A one-dimensional cluster A₂B₂C with contact forces

The real line holds two bosons A of mass 3, two bosons B of mass 9 and one particle C of mass 1. H = Σpᵢ²/2mᵢ + Σgᵢⱼδ(xᵢ − xⱼ) over ten pairs (ħ = 1), where g(AA) = −4, g(AB) = −2, g(AC) = −4, g(BB) = 1 and g(BC) = −3. Is A₂B₂C stable, and where is the bottom E of its spectrum?

Decimal bounds, including those on the margin of stability, are rounded outwards (lower ones down, upper ones up). Percentages come from the printed bounds.

A pair of reduced mass μ has the cusp exp(−κ|x|), with κ = −μg: κ(AA) = 4 × 3/2 = 6, κ(AB) = 2 × 9/4 = 9/2, κ(AC) = 4 × 3/4 = 3, κ(BB) = −1 × 9/2 = −9/2 and κ(BC) = 3 × 9/10 = 27/10. So A₂ is bound at −½ × 6 × 4 = −12, AB is bound at −½ × 9/2 × 2 = −9/2, AC is bound at −½ × 3 × 4 = −6 and BC is bound at −½ × 27/10 × 3 = −81/20.

Hall–Post: the internal kinetic energy is the sum of the pairs' relative ones with weights (mᵢ + mⱼ)/25, and each weight divides that pair's energy. Dropping the BB repulsion leaves E ≥ −12/(6/25) − 4 × (9/2)/(12/25) − 2 × 6/(4/25) − 2 × (81/20)/(2/5) = −731/4 = −182.7500.

Barta: E is at least the least Hψ/ψ of any positive ψ. The product ψ of the ten cusps cancels every δ, and decays in each gap at the rate a = Σκ of the pairs spanning it. With vᵢ = −∂ᵢ ln ψ/mᵢ, the 16 orderings up to reflection have
ordering | a | v | Hψ/ψ = −Σ½mv² | probability, rounded to sum to 1
AABBC | 18, 24, 66/5, 57/5 | −6, −2, 6/5, 1/5, 57/5 | −3291/25 | 0.0349
AABCB | 18, 24, 66/5, 36/5 | −6, −2, 6/5, 6, 4/5 | −2184/25 | 0.0552
AACBB | 18, 24, 117/5, 36/5 | −6, −2, 3/5, 9/5, 4/5 | −1941/25 | 0.0311
ABABC | 18, 81/5, 66/5, 57/5 | −6, 1/5, 1, 1/5, 57/5 | −3021/25 | 0.0516
ABACB | 18, 81/5, 66/5, 36/5 | −6, 1/5, 1, 6, 4/5 | −1914/25 | 0.0818
ABBAC | 18, 81/5, 117/5, 57/5 | −6, 1/5, −4/5, 4, 57/5 | −3651/25 | 0.0291
ABBCA | 18, 81/5, 117/5, 18 | −6, 1/5, −4/5, 27/5, 6 | −3141/25 | 0.0184
ABCAB | 18, 81/5, 81/5, 36/5 | −6, 1/5, 0, 3, 4/5 | −1764/25 | 0.0666
ABCBA | 18, 81/5, 81/5, 18 | −6, 1/5, 0, −1/5, 6 | −2709/25 | 0.0133
ACABB | 18, 117/5, 117/5, 36/5 | −6, −27/5, 0, 9/5, 4/5 | −2151/25 | 0.0319
ACBAB | 18, 117/5, 81/5, 36/5 | −6, −27/5, 4/5, 3, 4/5 | −2196/25 | 0.0461
BAABC | 36/5, 81/5, 66/5, 57/5 | −4/5, −3, 1, 1/5, 57/5 | −2076/25 | 0.1291
BAACB | 36/5, 81/5, 66/5, 36/5 | −4/5, −3, 1, 6, 4/5 | −969/25 | 0.2044
BABAC | 36/5, 81/5, 117/5, 57/5 | −4/5, −3, −4/5, 4, 57/5 | −2706/25 | 0.0728
BACAB | 36/5, 81/5, 81/5, 36/5 | −4/5, −3, 0, 3, 4/5 | −819/25 | 0.0833
BBAAC | 36/5, 117/5, 117/5, 57/5 | −4/5, −9/5, 0, 4, 57/5 | −2661/25 | 0.0504
The least value, in ABBAC, proves E ≥ −3651/25 = −146.0400. The probabilities go as 1/Πa, halved for ABCBA and BACAB with no separate mirror image, and averaging with their unrounded values gives E ≤ −78.4482.

The v need not be a gradient. Squaring ∂ᵢ + mᵢvᵢ proves E ≥ −max Σ½mv² whenever the separation speeds of two neighbours, before and after their exchange, add up to at least −2g: 8 for AA, 4 for AB, 8 for AC, −2 for BB and 6 for BC. The optimum rounds to this, with v reversed and negated in mirror images.
ordering | v | Σ½mv²
AABBC | −5.48, −1.48, 1.17, 0.17, 8.93 | 94.49375
AABCB | −6.21, −2.21, 0.3, 4.74, 1.98 | 94.4529
AACBB | −6.49, −2.49, 0.42, 1.98, 0.98 | 94.5321
ABABC | −5.23, −0.54, 0.81, 0.95, 9.68 | 94.23815
ABACB | −5.8, −1.12, 0.37, 5.09, 2.36 | 94.3274
ABBAC | −4.51, 0.2, −0.8, 3.06, 9.69 | 94.5636
ABBCA | −4.64, 0.08, −0.92, 4.34, 5.71 | 94.45595
ABCAB | −5.91, −1.21, −0.33, 2.95, 2.23 | 94.46685
ABCBA | −5.46, −0.74, 0, 0.74, 5.46 | 94.3632
ACABB | −6.51, −4.98, 0.11, 1.84, 0.84 | 94.3989
ACBAB | −6.34, −4.97, 0.15, 2.42, 1.7 | 94.5347
BAABC | −2.08, −2.77, 1.23, 1.45, 10.17 | 94.4232
BAACB | −2.54, −3.22, 0.78, 5.47, 2.75 | 94.4891
BABAC | −1.6, −2.31, −0.03, 3.75, 10.38 | 94.49415
BACAB | −2.61, −3.31, 0, 3.31, 2.61 | 94.1772
BBAAC | −0.74, −1.74, −0.02, 3.98, 10.45 | 94.45085
In ABABC, for instance, AB has 4.69 − 0.69 = 4 with BAABC, BA has 1.35 + 2.65 = 4 with AABBC, AB has 0.14 + 3.86 = 4 with ABBAC and BC has 8.73 − 2.73 = 6 with ABACB. Hence E ≥ −94.5636.

For an upper bound, let the rate in a gap depend freely on the two groups that it separates: a = 17.4 for A–AB₂C, 14.4 for B–A₂BC, 10.1 for C–A₂B₂, 24.4 for A₂–B₂C, 22 for AB–ABC, 22.6 for AC–AB₂, 24.7 for B₂–A₂C and 19.3 for BC–A₂B.
ordering | probability, rounded to sum to 1 | v | Σ½mv² | contacts Σga
AABBC | 0.0787 | −5.8, −7/3, 17/30, 46/45, 10.1 | 115.8 | −69.6 − 48.8 + 19.3 − 30.3 = −129.4
AABCB | 0.0552 | −5.8, −7/3, 17/30, 4.9, 1.6 | 83.60 | −69.6 − 48.8 − 57.9 − 43.2 = −219.5
AACBB | 0.0431 | −5.8, −7/3, −0.3, 103/90, 1.6 | 76.09 | −69.6 − 97.6 − 74.1 + 14.4 = −226.9
ABABC | 0.0873 | −5.8, −23/45, 0.9, 46/45, 10.1 | 108.6 | −34.8 − 44 − 38.6 − 30.3 = −147.7
ABACB | 0.0612 | −5.8, −23/45, 0.9, 4.9, 1.6 | 76.38 | −34.8 − 44 − 77.2 − 43.2 = −199.2
ABBAC | 0.0745 | −5.8, −23/45, −1/15, 25/6, 10.1 | 128.7 | −34.8 + 22 − 45.2 − 40.4 = −98.4
ABBCA | 0.0433 | −5.8, −23/45, −1/15, 5.2, 5.8 | 115.6 | −34.8 + 22 − 67.8 − 69.6 = −150.2
ABCAB | 0.0537 | −5.8, −23/45, 0, 38/15, 1.6 | 72.78 | −34.8 − 66 − 88 − 28.8 = −217.6
ABCBA | 0.0222 | −5.8, −23/45, 0, 23/45, 5.8 | 103.3 | −34.8 − 66 − 66 − 34.8 = −201.6
ACABB | 0.0465 | −5.8, −5.2, −0.7, 103/90, 1.6 | 82.13 | −69.6 − 90.4 − 49.4 + 14.4 = −195
ACBAB | 0.0523 | −5.8, −5.2, 1/15, 38/15, 1.6 | 85.15 | −69.6 − 67.8 − 44 − 28.8 = −210.2
BAABC | 0.1054 | −1.6, −38/15, 0.9, 46/45, 10.1 | 78.07 | −28.8 − 88 − 38.6 − 30.3 = −185.7
BAACB | 0.0740 | −1.6, −38/15, 0.9, 4.9, 1.6 | 45.89 | −28.8 − 88 − 77.2 − 43.2 = −237.2
BABAC | 0.0900 | −1.6, −38/15, −1/15, 25/6, 10.1 | 98.21 | −28.8 − 44 − 45.2 − 40.4 = −158.4
BACAB | 0.0324 | −1.6, −38/15, 0, 38/15, 1.6 | 42.29 | −28.8 − 88 − 88 − 28.8 = −233.6
BBAAC | 0.0802 | −1.6, −103/90, 0.7, 25/6, 10.1 | 95.20 | 14.4 − 49.4 − 90.4 − 40.4 = −165.8
The unrounded entries give E ≤ −89.7775, and sums of 3, 8 and 24 such functions, with identical particles told apart and then symmetrized, give −90.9023, −91.2198 and −91.4258 (3.2 s).

Against E ≤ −91.4258, relative gaps are 100% for Hall–Post, 60% for Barta and 3.3% for the unrounded v, whose bound is −94.4413 (40 ms). Dropping the BB repulsion lowers that to −100.093. Uncertified, the optimum's multipliers (and the trial state) give probability 0.088 (0.099) to BAABC, 0.104 (0.093) to ABABC and 0.094 (0.093) to BABAC, the trial state's three likeliest orderings, while ⟨δ⟩ is 9.05 (8.97) for AA, 8.40 (8.28) for AB, 6.41 (6.24) for AC, 4.34 (5.80) for BB and 6.43 (6.08) for BC.

The same bound on the fragments gives thresholds of at least −62.5837 for B + A₂BC, at least −43.0845 for C + A₂B₂, at least −36.2309 for A + AB₂C, at least −31.8039 for BC + A₂B, at least −31.5637 for B₂ + A₂C, at least −24.6667 for AB + ABC, at least −22.8201 for A₂ + B₂C and at least −15.8248 for AC + AB₂. So A₂B₂C is stable, by at least 28.8421, or about 32% of |E|.